Raising a lower bound with many small moment matrices: 4 electrons in 4 orbitals of ortho-benzyne with its C6–H10 bond stretched to 1.75 Å

ortho-benzyne (C₆H₄, SMILES C1=CC#CC=C1, with its heavy atoms numbered from the left), with its C6–H10 bond stretched from 1.08 to 1.75 Å. Bond lengths in Å: C5–C6 1.41; C1–C6 1.39. We keep 4 electrons in 4 localized RHF/6-31G* orbitals, and freeze the other 36. Filled in the mean field: 1 = π(C1–C6–C5), 2 = σ(C6–H10). Empty: 3 = σ*(C6–H10), 4 = π*(C1–C6–C5).

Let a_p and b_p remove an up and a down electron from orbital p, and E_pq = a_p†a_q + b_p†b_q. Then H = Σ h_pq E_pq + ½ Σ (pq|rs) (E_pq E_rs − δ_qr E_ps) is defined by these rounded integrals, with h_pq = h_qp and (pq|rs) = (qp|rs) = (rs|pq). Any others are set to zero. That can drop small repulsion integrals, apart from their mean field, which we add to h. With that and the rounding, this H is only a model of the active space. Energies are in millihartree.
h11 = −1417, h22 = −1590, h33 = −1296, h44 = −1079, h14 = 223, h23 = −175
(11|11) = 396, (11|22) = 312, (11|33) = 337, (11|44) = 405, (22|22) = 510, (22|33) = 512, (22|44) = 326, (33|33) = 552, (33|44) = 357, (44|44) = 433
(12|12) = 11, (13|13) = 11, (14|14) = 96, (23|23) = 164, (24|24) = 16, (34|34) = 16
(11|14) = −61, (11|23) = 93, (22|14) = −87, (33|14) = −103, (33|23) = 13, (44|14) = −63, (44|23) = 105
(12|13) = 10, (12|24) = −12, (12|34) = −12, (13|24) = −11, (13|34) = −12, (14|23) = −46, (24|34) = 15

E₀ is the lowest energy of this finite-basis H for N↑ = 2 up and N↓ = 2 down electrons. Write u_p = a_p†a_p and d_p = b_p†b_p for the occupations. ⟨H⟩ is linear in the moments, the expectation values of normal-ordered products, which make up the reduced density matrices (RDMs). As H is real, we can take the state to be real, so that a product and its adjoint have the same moment. We also average every state over exchanging up and down, so that ⟨d1⟩ = ⟨u1⟩ and so on. Minimizing ⟨H⟩ over all values of the moments that meet a chosen set of necessary conditions is a semidefinite program, and gives a lower bound (the variational 2-RDM method, or bootstrap).

The N-representability conditions that we impose are:
- Sum rules: ⟨(N↑ − 2)X⟩ = ⟨(N↓ − 2)X⟩ = 0, where X is 1, a_p†a_q or b_p†b_q.
- Box bounds: a product of occupations has a moment between 0 and 1, and any other moment is within ±0.5.
- ⟨A†A⟩ ≥ 0 for each single operator A that is a product of one or two creators or annihilators.
- The square O†O has ⟨O†O⟩ ≥ 0 for every real combination O of the operators in a chosen basis, so that their moment matrix ⟨A†B⟩ is positive semidefinite. It has a block for each way of changing N↑ and N↓, up to exchanging them: a†a (with b†b and 1), a†b, aa, ba, a†a†, a†b†, a and a†. Complete blocks give the P (pair), Q (hole pair) and G (particle–hole) conditions.

This H is small enough to diagonalize, so we do that first. To make a trial state, we take the main kets of the exact lowest state, and optimize and round their amplitudes. This trial state, which we don't normalize, gives an upper bound. In its kets, pq creates the singlet pair a_p†b_q† + a_q†b_p†, and pp creates a_p†b_p†.
ψ = 100|11 22⟩ − 21|11 33⟩ − 12|22 44⟩ − 3|12 34⟩ + 3|33 44⟩ + |14 23⟩
Its energy is U ≈ −3933.130, and its correlation energy, counted from its first ket, is 51. The orbitals hold 1.97, 1.91, 0.09 and 0.03 electrons. By the gap we mean U minus the lower bound, and by a gain or loss a rise or fall of the lower bound. We also solve with complete blocks beforehand, and use that bound and E₀ to judge our progress and decide when to stop.

We start with these operators in the basis:
Complete blocks: a†a†, a†b†
The bound is then −4053.7.

Small matrices are cheaper than large ones, so instead of enlarging that basis we now choose small sets of operators of one type, and require each set's own moment matrix to be positive semidefinite. Sets may overlap. A step can start a new set, extend one, or merge two, and its cost is the number of new entries below the diagonal. At each step we look for moves that would rule out the current minimizer, and shortlist them by cheap estimates that use ψ. We try each candidate by solving again, and keep the one that gains most for its cost. Those that we show or work through are picked afterwards: the best of each sort of move, and a random sample of the others. Choices are made before rounding, and ties or very near ties are broken arbitrarily. Gains, losses and computed bounds follow from the rounded gaps, so a very small gain or loss shows as zero. Moments, matrix entries, weights and other diagnostics are each rounded from unrounded values, so they can disagree in the last digits, or show as zero when small. Numbers are computed in floating point unless they are called proved. Proved bounds are rounded outwards, and the windows between them come from the printed numbers, as do percentages. By the minimizer we mean the optimal moments, taken near their analytic centre if they aren't unique.

Steps 1 to 12, showing only what we keep:
step | gap | choice | cost | gain
1 | 120.6 | start {a2†b4, a3†b4} | 1 | 27.5
2 | 93.1 | start {a3†a4, b4†b3} | 1 | 10.1
3 | 83.0 | start {a4†a3, b4†b3} | 1 | 8.9
4 | 74.1 | start {a3†a2, b2†b3, b4†b1} | 3 | 11.8
5 | 62.3 | add b1†b4 to {a3†a2, b2†b3, b4†b1} | 3 | 7.8
6 | 54.5 | start {a2†b3, a4†b4} | 1 | 3.0
7 | 51.5 | add a1†a4 to {a3†a2, b1†b4, b2†b3, b4†b1} | 4 | 9.8
8 | 41.7 | start {b2a2, b3a3} | 1 | 2.6
9 | 39.1 | add a4†a1 to {a1†a4, a3†a2, b1†b4, b2†b3, b4†b1} | 5 | 8.3
10 | 30.8 | start {b4a1, b4a4} | 1 | 4.2
11 | 26.59 | start {a1†b3, a3†b4} | 1 | 1.54
12 | 25.05 | start {a3†b3, a4†b4} | 1 | 1.16

The dual solution is a certificate: it writes ⟨H⟩ as the bound plus nonnegative terms, such as weighted squares. A term's slack is its value in ψ, so the slacks add up to the gap and show where the bound, or ψ, falls short. In a tight certificate, an operator's square can therefore have a large weight only if the operator nearly annihilates ψ. A certificate's split into squares isn't unique, so squares that we quote in different places can come from different splits.

Step 13. The gap is 23.89. We try 18 candidates, and show 7.
Slack in each block or other part of the certificate, leaving out any that rounds to zero: box bounds 0.1, single operators 0.3, a†a 5.3, a†b 3.4, ba 0.5, a†a† 2.0, a†b† 12.3.
Terms with most slack, taking at most one from each block: the square of a1†b1† + 0.61 a2†b3† + 0.61 a3†b2† + 0.59 a2†b2† + … with weight 119 has 5; the square of b2†b3 − 0.52 b1†b4 − 0.47 a1†a4 + 0.29 a3†a2 + … with weight 251 has 4.5; the square of a2†b4 − 0.82 a3†b4 with weight 208 has 2.4.
The off-diagonal moments that lower the minimizer's energy most, relative to ψ, are ⟨a2†a3⟩ = 0.030 (0.000 in ψ; coefficient −700 in ⟨H⟩, counting every term with this moment), ⟨a1†b1†b4a4⟩ = −0.19 (−0.12 in ψ; coefficient 192 in ⟨H⟩) and ⟨a1†b2†b3a4⟩ = 0.10 (0.04 in ψ; coefficient −184 in ⟨H⟩).
candidate | a violated O | ⟨O†O⟩ | in ψ | cost | gain
merge {a2†b3, a4†b4} and {a3†b3, a4†b4} | a3†b3 − 0.8 a4†b4 + 0.7 a2†b3 | −0.044 | 0.029 | 1 | 0.65
add a2†b2 to {a2†b3, a4†b4} | a2†b2 − 0.9 a4†b4 | −0.051 | 0.0034 | 2 | 0.98
add b4a1 to {b2a2, b3a3} | b3a3 − 0.9 b4a1 + 0.2 b2a2 | −0.029 | 0.0014 | 2 | 0.77
add b3a2 to {b2a2, b3a3} | b3a2 − b3a3 − 0.2 b2a2 | −0.078 | 0.0017 | 2 | 1.82
add b4a4 to {b2a2, b3a3} | b3a3 + 0.8 b4a4 + 0.3 b2a2 | −0.075 | 0.017 | 2 | 1.27
start {a1†b4, a3†b3} | a3†b3 + 0.9 a1†b4 | −0.24 | 0.015 | 1 | 0.90
start {b3a1, b4a3} | b4a3 − 0.9 b3a1 | −0.23 | 0.038 | 1 | 0.79
We add b3a2 to {b2a2, b3a3}.

Step 14. The gap is 22.07. We try 18 candidates, and show 5.
The minimizer has ⟨a2†b3†b4a4⟩ = −0.045 (0.00 in ψ; coefficient 60 in ⟨H⟩), ⟨u2d3⟩ = 0.002 and ⟨u4d4⟩ = 0.02. For O = b3a2 + 0.8 b4a4,
⟨O†O⟩ = ⟨u2d3⟩ + 0.64⟨u4d4⟩ + 1.6⟨a2†b3†b4a4⟩ = 0.002 + 0.013 − 0.072 = −0.057, against 0.011 in ψ.
candidate | a violated O | ⟨O†O⟩ | in ψ | cost | gain
add a1†b4 to {a3†b3, a4†b4} | a3†b3 + 0.9 a1†b4 | −0.19 | 0.015 | 2 | 2.26
start {a1†b4, a3†b3} | a3†b3 + 0.9 a1†b4 | −0.19 | 0.015 | 1 | 1.89
start {b3a2, b4a4} | b3a2 + 0.8 b4a4 | −0.057 | 0.011 | 1 | 1.25
start {b1a3, b3a4} | b3a4 − 0.9 b1a3 | −0.17 | 0.038 | 1 | 1.46
start {b2a3, b4a4} | b2a3 + 0.8 b4a4 | −0.056 | 0.011 | 1 | 1.25
We start {a1†b4, a3†b3}.

Step 15. The gap is 20.18. We try 18 candidates, and show 7.
candidate | a violated O | ⟨O†O⟩ | in ψ | cost | gain
add a2†b2 to {a2†b3, a4†b4} | a2†b2 − 0.9 a4†b4 | −0.056 | 0.0034 | 2 | 2.11
start {a2†a4, b3†b4} | a2†a4 + 0.9 b3†b4 | −0.028 | 0.015 | 1 | 0.66
start {a1†b1, a2†b2} | a1†b1 + 0.9 a2†b2 | −0.019 | 0.0004 | 1 | 0.70
start {a2†b2, a4†b4} | a2†b2 − 0.9 a4†b4 | −0.056 | 0.0034 | 1 | 1.47
start {b3a2, b4a4} | b3a2 + 0.9 b4a4 | −0.064 | 0.013 | 1 | 1.18
start {b4a2, b2a4, b3a4} | b4a2 + 0.9 b2a4 + 0.7 b3a4 | −0.082 | 0.027 | 3 | 2.43
start {b2a3, b4a4} | b2a3 + 0.9 b4a4 | −0.064 | 0.013 | 1 | 1.18
We start {a2†b2, a4†b4}.

Step 16. The gap is 18.71. We try 20 candidates, and show 5.
The minimizer has ⟨a2†b3†b4a4⟩ = −0.043 (0.00 in ψ; coefficient 60 in ⟨H⟩), ⟨u2d3⟩ = 0.002 and ⟨u4d4⟩ = 0.02. For O = b3a2 + 0.9 b4a4,
⟨O†O⟩ = ⟨u2d3⟩ + 0.81⟨u4d4⟩ + 1.8⟨a2†b3†b4a4⟩ = 0.002 + 0.016 − 0.077 = −0.059, against 0.013 in ψ.
candidate | a violated O | ⟨O†O⟩ | in ψ | cost | gain
merge {a2†b3, a4†b4} and {a2†b2, a4†b4} | a4†b4 − 0.9 a2†b2 − 0.6 a2†b3 | −0.020 | 0.019 | 1 | 0.64
add a1†b1 to {a2†b2, a4†b4} | a1†b1 + 0.9 a2†b2 | −0.023 | 0.0004 | 2 | 1.01
add b4a4 to {b2a2, b3a2, b3a3} | b3a2 + 0.9 b4a4 | −0.059 | 0.013 | 3 | 1.97
start {a2†a4, a4†a3, b3†b4} | a2†a4 + b3†b4 + 0.5 a4†a3 | −0.051 | 0.029 | 3 | 1.21
start {b3a2, b4a4} | b3a2 + 0.9 b4a4 | −0.059 | 0.013 | 1 | 1.13
We start {b3a2, b4a4}.

Step 17. The gap is 17.58. We try 19 candidates, and show 5.
Terms with most slack: the square of b1†b4 − 0.94 b2†b3 + 0.68 a1†a4 − 0.33 a3†a2 + … with weight 149 has 3.6; the square of a1†b2† + a2†b1† + 0.64 a1†b3† + 0.64 a3†b1† + … with weight 40 has 2.8.
Off the diagonal, the energy is lowered most by ⟨a1†a4⟩ = −0.020 (0.000 in ψ; coefficient 892 in ⟨H⟩), ⟨a1†b1†b4a4⟩ = −0.17 (−0.12 in ψ; coefficient 192 in ⟨H⟩) and ⟨d3a1†a4⟩ = 0.023 (0.000 in ψ; coefficient −412 in ⟨H⟩).
The minimizer has ⟨a2†b4†b3a4⟩ = −0.033 (0.000 in ψ; coefficient 60 in ⟨H⟩), ⟨u4⟩ = 0.037, ⟨u2u4⟩ = 0.026 and ⟨u3u4⟩ = 0.011. For O = b2†b4 + 0.8 a3†a4,
⟨O†O⟩ = [⟨u4⟩ − ⟨u2u4⟩] + 0.64[⟨u4⟩ − ⟨u3u4⟩] + 1.6⟨a2†b4†b3a4⟩ = 0.011 + 0.017 − 0.053 = −0.025, against 0.012 in ψ.
candidate | a violated O | ⟨O†O⟩ | in ψ | cost | gain
merge {a2†b3, a4†b4} and {a2†b2, a4†b4} | a4†b4 − 0.8 a2†b2 − 0.6 a2†b3 | −0.017 | 0.019 | 1 | 0.61
add b2†b4 to {a3†a4, b4†b3} | b2†b4 + 0.8 a3†a4 | −0.025 | 0.012 | 2 | 1.10
add b1a1 to {b4a1, b4a4} | b4a4 + 0.2 b1a1 | −0.013 | 0.0061 | 2 | 1.55
start {a1†b1, a2†b2} | a1†b1 + 0.8 a2†b2 | −0.020 | 0.0004 | 1 | 0.78
start {b2a2, b3a3, b4a4} | b3a3 + 0.8 b4a4 + 0.2 b2a2 | −0.053 | 0.0093 | 3 | 0.84
We start {a1†b1, a2†b2}.

Step 18. The gap is 16.80. We try 19 candidates, and show 6.
candidate | a violated O | ⟨O†O⟩ | in ψ | cost | gain
merge {a2†b3, a4†b4} and {a2†b2, a4†b4} | a4†b4 − 0.8 a2†b2 − 0.5 a2†b3 | −0.016 | 0.014 | 1 | 0.61
add b2†b4 to {a3†a4, b4†b3} | b2†b4 + 0.8 a3†a4 | −0.022 | 0.012 | 2 | 0.83
add b1a1 to {b4a1, b4a4} | b4a4 + 0.2 b1a1 | −0.011 | 0.0061 | 2 | 1.10
start {a2†a1, a3†a4, b2†b4} | a3†a4 + b2†b4 − 0.6 a2†a1 | −0.056 | 0.019 | 3 | 1.47
start {a2†a4, b2†b1, b3†b4} | a2†a4 + b3†b4 − 0.6 b2†b1 | −0.056 | 0.019 | 3 | 1.47
start {a3†a4, b1†b3, b2†b4} | b2†b4 + 0.9 a3†a4 − 0.5 b1†b3 | −0.034 | 0.015 | 3 | 0.90
We merge {a2†b3, a4†b4} and {a2†b2, a4†b4}.

Step 19. The gap is 16.19. We try 19 candidates, and show 8.
The minimizer has ⟨a3†b3†b4a4⟩ = −0.033 (0.000 in ψ; coefficient 32 in ⟨H⟩), ⟨u2d2⟩ = 0.94, ⟨u3d3⟩ = 0.045, ⟨u4d4⟩ = 0.02, ⟨a2†b2†b3a3⟩ = −0.20 and ⟨a2†b2†b4a4⟩ = −0.04. For O = b3a3 + 0.8 b4a4 + 0.2 b2a2,
⟨O†O⟩ = ⟨u3d3⟩ + 0.64⟨u4d4⟩ + 0.04⟨u2d2⟩ + 1.6⟨a3†b3†b4a4⟩ + 0.4⟨a2†b2†b3a3⟩ + 0.32⟨a2†b2†b4a4⟩ = 0.045 + 0.013 + 0.038 − 0.053 − 0.080 − 0.013 = −0.050, against 0.0093 in ψ.
candidate | a violated O | ⟨O†O⟩ | in ψ | cost | gain
merge {a3†b3, a4†b4} and {a1†b4, a3†b3} | a3†b3 − 0.8 a4†b4 + 0.6 a1†b4 | −0.020 | 0.013 | 1 | 0.39
merge {b2a2, b3a2, b3a3} and {b3a2, b4a4} | b3a3 + 0.8 b4a4 + 0.2 b2a2 | −0.050 | 0.0093 | 2 | 0.81
add a4†b1 to {a1†b4, a3†b3} | a1†b4 + 0.8 a3†b3 − 0.2 a4†b1 | −0.014 | 0.0086 | 2 | 0.38
add b1a1 to {b4a1, b4a4} | b4a4 + 0.7 b4a1 + 0.2 b1a1 | −0.025 | 0.0069 | 2 | 0.96
add b4a4 to {b2a2, b3a2, b3a3} | b3a3 + 0.8 b4a4 + 0.2 b2a2 | −0.050 | 0.0093 | 3 | 0.81
add b1a1 to {b3a2, b4a4} | b4a4 + 0.6 b3a2 + 0.2 b1a1 | −0.017 | 0.0067 | 2 | 0.74
start {a2†a1, a3†a4, b2†b4} | a3†a4 + b2†b4 − 0.6 a2†a1 | −0.044 | 0.019 | 3 | 0.86
start {a3†b4, a4†b3} | a3†b4 − 0.8 a4†b3 | −0.022 | 0.040 | 1 | 0.26
We add b1a1 to {b4a1, b4a4}.

Step 20. The gap is 15.23. We try 20 candidates, and show 8.
The minimizer has ⟨a3†b3†b4a4⟩ = −0.034 (0.000 in ψ; coefficient 32 in ⟨H⟩), ⟨a1†b1†b4a4⟩ = −0.153 (−0.119 in ψ; coefficient 192 in ⟨H⟩), ⟨u1d1⟩ = 0.96, ⟨u3d3⟩ = 0.05, ⟨u4d4⟩ = 0.026 and ⟨a1†b1†b3a3⟩ = −0.04. For O = b4a4 + 0.6 b3a3 + 0.2 b1a1,
⟨O†O⟩ = ⟨u4d4⟩ + 0.36⟨u3d3⟩ + 0.04⟨u1d1⟩ + 1.2⟨a3†b3†b4a4⟩ + 0.4⟨a1†b1†b4a4⟩ + 0.24⟨a1†b1†b3a3⟩ = 0.026 + 0.018 + 0.038 − 0.041 − 0.061 − 0.010 = −0.030, against 0.021 in ψ.
candidate | a violated O | ⟨O†O⟩ | in ψ | cost | gain
merge {a2†b4, a3†b4} and {a1†b3, a3†b4} | a3†b4 + 0.6 a1†b3 − 0.6 a2†b4 | −0.0087 | 0.015 | 1 | 0.44
merge {b2a2, b3a2, b3a3} and {b3a2, b4a4} | b3a3 + 0.8 b4a4 + 0.2 b2a2 | −0.050 | 0.0093 | 2 | 0.83
merge {b3a2, b4a4} and {b1a1, b4a1, b4a4} | b4a4 + 0.9 b3a2 + 0.2 b1a1 + 0.1 b4a1 | −0.012 | 0.0075 | 2 | 0.45
add a3†b3 to {a1†b1, a2†b2} | a1†b1 − 0.9 a3†b3 | −0.013 | 0.0034 | 2 | 0.66
add b1a1 to {b3a2, b4a4} | b4a4 + 0.9 b3a2 + 0.2 b1a1 | −0.012 | 0.0074 | 2 | 0.43
add b3a3 to {b1a1, b4a1, b4a4} | b4a4 + 0.6 b3a3 + 0.2 b1a1 | −0.030 | 0.021 | 3 | 0.83
start {a1†b1, a3†b3} | a1†b1 − 0.9 a3†b3 | −0.013 | 0.0034 | 1 | 0.25
start {a3†b4, a4†b3} | a3†b4 − 0.7 a4†b3 | −0.023 | 0.034 | 1 | 0.33
We merge {a2†b4, a3†b4} and {a1†b3, a3†b4}.

Step 21. The gap is 14.79. We try 20 candidates, and show 7.
The minimizer has ⟨a1†b3†b1a3⟩ = −0.015 (−0.001 in ψ; coefficient 22 in ⟨H⟩) and ⟨u1⟩ = 0.968 (0.983 in ψ). For A = a1†b1 and B = a3†b3,
⟨A†A⟩ = ⟨u1⟩ − ⟨u1d1⟩ = 0.007
⟨A†B⟩ = −⟨a1†b3†b1a3⟩ = 0.0149, ⟨B†B⟩ = ⟨u3⟩ − ⟨u3d3⟩ = 0.010
So O = A − 0.9B has ⟨O†O⟩ = −0.012, against 0.0034 in ψ.
candidate | a violated O | ⟨O†O⟩ | in ψ | cost | gain
merge {b2a2, b3a2, b3a3} and {b3a2, b4a4} | b3a3 + 0.8 b4a4 + 0.2 b2a2 | −0.050 | 0.0093 | 2 | 0.85
merge {b3a2, b4a4} and {b1a1, b4a1, b4a4} | b4a4 + 0.9 b3a2 + 0.2 b1a1 + 0.01 b4a1 | −0.011 | 0.0074 | 2 | 0.42
add b1†b2 to {a3†a4, b4†b3} | b4†b3 + 0.9 a3†a4 − 0.9 b1†b2 | −0.036 | 0.047 | 2 | 0.63
add a3†b3 to {a1†b1, a2†b2} | a1†b1 − 0.9 a3†b3 | −0.012 | 0.0034 | 2 | 0.59
start {a1†a3, b1†b3} | a1†a3 + b1†b3 | −0.014 | 0.0024 | 1 | 0.15
start {a2†a4, b2†b1, b3†b4} | a2†a4 + b3†b4 − 0.7 b2†b1 | −0.040 | 0.022 | 3 | 0.97
start {a3†b4, a4†b3} | a3†b4 − 0.7 a4†b3 | −0.023 | 0.034 | 1 | 0.33
We merge {b2a2, b3a2, b3a3} and {b3a2, b4a4}.

Step 22. The gap is 13.94. We try 20 candidates, and show 7.
Slack by part: box bounds 0.1, single operators 0.3, a†a 2.7, a†b 2.5, ba 0.5, a†a† 2.4, a†b† 5.4.
The minimizer has ⟨a1†b3†b4a3⟩ = 0.016 (0.000 in ψ; coefficient −48 in ⟨H⟩) and ⟨a3†b4†b3a4⟩ = −0.008 (0.002 in ψ; coefficient 32 in ⟨H⟩). For A = a3†b3, B = a4†b4 and C = a1†b4,
⟨A†A⟩ = ⟨u3⟩ − ⟨u3d3⟩ = 0.009
⟨A†B⟩ = −⟨a3†b4†b3a4⟩ = 0.008, ⟨B†B⟩ = ⟨u4⟩ − ⟨u4d4⟩ = 0.007
⟨A†C⟩ = −⟨a1†b3†b4a3⟩ = −0.016, ⟨B†C⟩ = −⟨d4a1†a4⟩ = 0.006, ⟨C†C⟩ = ⟨u4⟩ − ⟨u1d4⟩ = 0.029
So O = A − 0.8B + 0.6C has ⟨O†O⟩ = −0.014, against 0.013 in ψ.
candidate | a violated O | ⟨O†O⟩ | in ψ | cost | gain
merge {a3†b3, a4†b4} and {a1†b1, a2†b2} | a1†b1 − 0.9 a3†b3 + 0.6 a2†b2 | −0.022 | 0.0024 | 4 | 0.66
merge {a3†b3, a4†b4} and {a1†b4, a3†b3} | a3†b3 − 0.8 a4†b4 + 0.6 a1†b4 | −0.014 | 0.013 | 1 | 0.26
add b3†b2 to {a1†a4, a3†a2, a4†a1, b1†b4, b2†b3, b4†b1} | b1†b4 + 0.5 b2†b3 + 0.4 a1†a4 + 0.1 a4†a1 − 0.1 b3†b2 | −0.0065 | 0.011 | 6 | 1.71
add a3†b3 to {a1†b1, a2†b2} | a1†b1 − 0.9 a3†b3 | −0.012 | 0.0034 | 2 | 0.57
add a3†b2 to {a2†b2, a2†b3, a4†b4} | a2†b3 − a4†b4 − 0.2 a3†b2 | −0.014 | 0.0034 | 3 | 0.49
start {a1†a3, b1†b3} | a1†a3 + b1†b3 | −0.011 | 0.0024 | 1 | 0.09
start {a2†a1, a3†a4, b2†b4} | a3†a4 + b2†b4 − 0.7 a2†a1 | −0.037 | 0.022 | 3 | 0.90
We start {a2†a1, a3†a4, b2†b4}.

Steps 23 to 25, showing only what we keep:
step | gap | choice | cost | gain
23 | 13.04 | add a3†b3 to {a1†b1, a2†b2} | 2 | 0.79
24 | 12.25 | add d3 to {a1†a4, a3†a2, a4†a1, b1†b4, b2†b3, b4†b1} | 6 | 1.75
25 | 10.50 | add b3†b2 to {a1†a4, a3†a2, a4†a1, b1†b4, b2†b3, d3, b4†b1} | 7 | 2.02

We stop here to keep the program small. We end with 11 sets and 53 entries, for which the bound is −3941.61 and the gap is 8.48:
set | loss if removed
a3†a4, b4†b3 | 0.00
a4†a3, b4†b3 | 0.00
a2†a1, a3†a4, b2†b4 | 0.64
a1†a4, a3†a2, a4†a1, b1†b4, b2†b3, b3†b2, d3, b4†b1 | 52.1
a3†b3, a4†b4 | 1.13
a1†b4, a3†b3 | 3.55
a2†b2, a2†b3, a4†b4 | 0.85
a1†b3, a2†b4, a3†b4 | 2.38
a1†b1, a2†b2, a3†b3 | 1.99
b1a1, b4a1, b4a4 | 0.74
b2a2, b3a2, b3a3, b4a4 | 16.51
Merging all the sets of each type would take 129 entries and leave a gap of 7.35.

Completing every block, which gives all of P, Q and G, would leave a gap of 2.186. Adding the T1 and T2 conditions as well, ⟨O†O + OO†⟩ ≥ 0 for every cubic O, would leave 0.402.

The sum-of-squares certificate for the conditions that we chose, rounded to rational numbers and verified in exact arithmetic, proves E₀ ≥ −3941.61. These are some of its main squares:
weight | operator | slack
342 | a2†b2† − 0.23 a2†b3† − 0.23 a3†b2† + 0.21 a3†b3† + … | 0.5
269 | b3a3 − 0.53 b3a2 + 0.21 b2a2 + 0.04 b4a4 | 0.1
228 | a1†a4 + 0.69 b1†b4 − 0.47 b2†b3 − 0.19 d3 + … | 1.5
193 | a1†b1† + 0.15 a4†b4† + 0.08 a1†b4† + 0.08 a4†b1† + … | 0.6
82 | b2†b3 + 0.21 a3†a2 − 0.08 a4†a1 − 0.05 b1†b4 + … | 0.1
68 | a2†b1† + 0.96 a1†b2† − 0.17 a3†b4† − 0.16 a4†b3† + … | 1.3
To see why a2†b2† and a3†b3† go together, note that a2†b2†|11 33⟩ = a3†b3†|11 22⟩. These kets have amplitudes −21 and 100 in ψ, so they cancel in a2†b2† + 0.21 a3†b3†. Its square averages to 0.00002 in ψ, against 0.042 for a2†b2† alone.
Note that b3a3|11 33⟩ = b2a2|11 22⟩. These kets have amplitudes −21 and 100 in ψ, so they cancel in b3a3 + 0.21 b2a2. Its square averages to 0.00002 in ψ, against 0.042 for b3a3 alone.
Since a1†a4 puts an electron into the nearly full π(C1–C6–C5), it nearly annihilates ψ, and its square averages to only 0.016 there.

With the trial state, we have proved −3941.61 ≤ E₀ ≤ −3933.13, a window of 8.48, or 17% of ψ's correlation energy. Our earlier diagonalization gave E₀ ≈ −3933.47, so the lower bound is off by 8.14 and the upper by 0.34.